Cluster expansion of a lattice gas on the triangular bilayer: how to share the energy among clusters

The infinite triangular bilayer consists of the integer points (x, y, z) with z = 0 or 1, with metric R² = x² + xy + y² + z². Each site has an occupation n = 0 or 1, and H = Σ V nᵢnⱼ + Σ W nᵢnⱼnₖ + Σ Y nᵢnⱼnₖnₗ − Σ μ nᵢ, counting each pair once, with couplings labelled by symmetry class. W acts on every image of the equilateral triangle (0,0,0), (1,0,0), (0,1,0) (2 per site). Y acts on every image of the square (0,0,0), (1,0,0), (0,0,1), (1,0,1) (3/2 per site).

class | R² | example | pairs per site
1 | 1 | (0,0,0) to (1,0,0), Δz = 0 | 3
1′ | 1 | (0,0,0) to (0,0,1), Δz = ±1 | 1/2
2 | 2 | (0,0,0) to (1,0,1) | 3

Bound the ground-state energy per site, E₀, for (V₁, V₁′, V₂, W, Y, μ) = (6, 1, 1, −1, 1, 15), (3, 3, 2, −1, 1, 18) and (4, 4, 1, 2, 1, 9).

With spatial averages θ = ⟨n⟩, P = ⟨nᵢnⱼ⟩, T = ⟨nᵢnⱼnₖ⟩ and U = ⟨nᵢnⱼnₖnₗ⟩, the energy per site is E = 3V₁P₁ + (1/2)V₁′P₁′ + 3V₂P₂ + 2WT + (3/2)YU − μθ. If a cluster's energy ε averages to E over its symmetry images, then E₀ ≥ min ε. Equal shares divide each coefficient by the number of such terms in the cluster. Optimized shares, from a linear program, move weight between terms that are congruent under the lattice's symmetries. Consistent marginals also allow differences of congruent products that are not in H, which average to zero too. Every bound is checked exactly on all states. The clusters need not be nested, and a site's letter also stands for its value.

sites | cluster | terms in θ, P₁, P₁′, P₂, T, U | states up to symmetry
6 | a (0,0,0), b (1,0,0), c (0,1,0), d (0,0,1), e (1,0,1), f (0,1,1) | 6, 6, 3, 6, 2, 3 | 13
8 | a (0,0,0), b (1,0,0), c (0,1,0), d (1,1,0), e (0,0,1), f (1,0,1), g (0,1,1), k (1,1,1) | 8, 10, 4, 10, 4, 5 | 58
10 | a (0,0,0), b (1,0,0), c (2,0,0), d (0,1,0), e (1,1,0), f (0,0,1), g (1,0,1), k (2,0,1), l (0,1,1), m (1,1,1) | 10, 14, 5, 14, 6, 7 | 288
14 | a (1,0,0), b (2,0,0), c (0,1,0), d (1,1,0), e (2,1,0), f (0,2,0), g (1,2,0), k (1,0,1), l (2,0,1), m (0,1,1), o (1,1,1), p (2,1,1), r (0,2,1), s (1,2,1) | 14, 24, 7, 24, 12, 12 | 904

The 6-site cluster can be checked by hand. The table below lists its states up to symmetry, with their sums of the terms in θ, P₁, P₁′, P₂, T, U, and their energies.
For (6, 1, 1, −1, 1, 15), equal shares for (θ, P₁, P₁′, P₂, T, U) are (−5/2, 3, 1/6, 1/2, −1, 1/2), which gives ε₁ ≥ −29/6.
For (3, 3, 2, −1, 1, 18), equal shares are (−3, 3/2, 1/2, 1, −1, 1/2), which gives ε₂ ≥ −6.
For (4, 4, 1, 2, 1, 9), equal shares are (−3/2, 2, 2/3, 1/2, 2, 1/2), which gives ε₃ ≥ −5/2.

abcdef | sums of its terms | 6ε₁ | 2ε₂ | 6ε₃
000000 | 0, 0, 0, 0, 0, 0 | 0 | 0 | 0
000001 | 1, 0, 0, 0, 0, 0 | −15 | −6 | −9
000011 | 2, 1, 0, 0, 0, 0 | −12 | −9 | −6
000111 | 3, 3, 0, 0, 1, 0 | 3 | −11 | 21
001001 | 2, 0, 1, 0, 0, 0 | −29 | −11 | −14
001010 | 2, 0, 0, 1, 0, 0 | −27 | −10 | −15
001011 | 3, 1, 1, 1, 0, 0 | −23 | −12 | −8
001110 | 3, 1, 0, 2, 0, 0 | −21 | −11 | −9
001111 | 4, 3, 1, 2, 1, 0 | −5 | −12 | 22
011011 | 4, 2, 2, 2, 0, 1 | −13 | −11 | 5
011101 | 4, 2, 1, 3, 0, 0 | −14 | −11 | 1
011111 | 5, 4, 2, 4, 1, 1 | 8 | −9 | 38
111111 | 6, 6, 3, 6, 2, 3 | 36 | −4 | 81

For (6, 1, 1, −1, 1, 15), take particles only where x − y ≡ 0 mod 3 (6-site cell). Its moments (θ, P₁, P₁′, P₂, T, U) are (1/3, 0, 1/3, 0, 0, 0), so E₀ ≤ −29/6. The table gives a lowest state of each cluster under equal shares, and its lower bounds. Gaps, in brackets, are relative to the ordering energy (a uniformly random configuration’s energy minus this one’s), −73/32 + 29/6 = 245/96. Consistent marginals gain nothing over optimized shares on these clusters. An entry “same” repeats the bound to its left.

sites | lowest state | equal | optimized
6 | 001001 | −29/6 | same
8 | 10011001 | −29/4 (95%) | −29/6
10 | 0011000110 | −29/5 (38%) | −29/6
14 | 01100010110001 | −87/14 (54%) | −29/6

So E₀ = −29/6. On 8 sites equal shares pick 10011001, which, averaged over the cluster's symmetries, gives ⟨b⟩ = 0 but ⟨a⟩ = 1, although these are congruent.

For (3, 3, 2, −1, 1, 18), take particles only at (0,0,0), (0,0,1), (1,0,1), with periods (1,1,0), (−1,2,0) (6-site cell). Its moments are (1/2, 1/6, 1/3, 1/6, 0, 0), so E₀ ≤ −6. Gaps, in brackets, are relative to the ordering energy, −161/32 + 6 = 31/32. Consistent marginals gain nothing over optimized shares on these clusters.

sites | lowest state | equal | optimized
6 | 001011 | −6 | same
8 | 10011001 | −33/4 (232%) | −6
10 | 1010110110 | −267/35 (168%) | −6
14 | 01100011110111 | −201/28 (122%) | −6

So E₀ = −6.

For (4, 4, 1, 2, 1, 9), take particles only where x − y − z ≡ 0 mod 3 (6-site cell). Its moments are (1/3, 0, 0, 1/6, 0, 0), so E₀ ≤ −5/2. Gaps, in brackets, are relative to the ordering energy, 11/32 + 5/2 = 91/32. Consistent marginals gain nothing over optimized shares on these clusters.

sites | lowest state | equal | optimized
6 | 001010 | −5/2 | same
8 | 10011001 | −7/2 (35%) | −5/2
10 | 0011010100 | −209/70 (17%) | −5/2
14 | 01100011000110 | −87/28 (21%) | −5/2

So E₀ = −5/2.

The linear programs for the two largest clusters took 0.1 s on 10 sites and 0.4 s on 14 sites.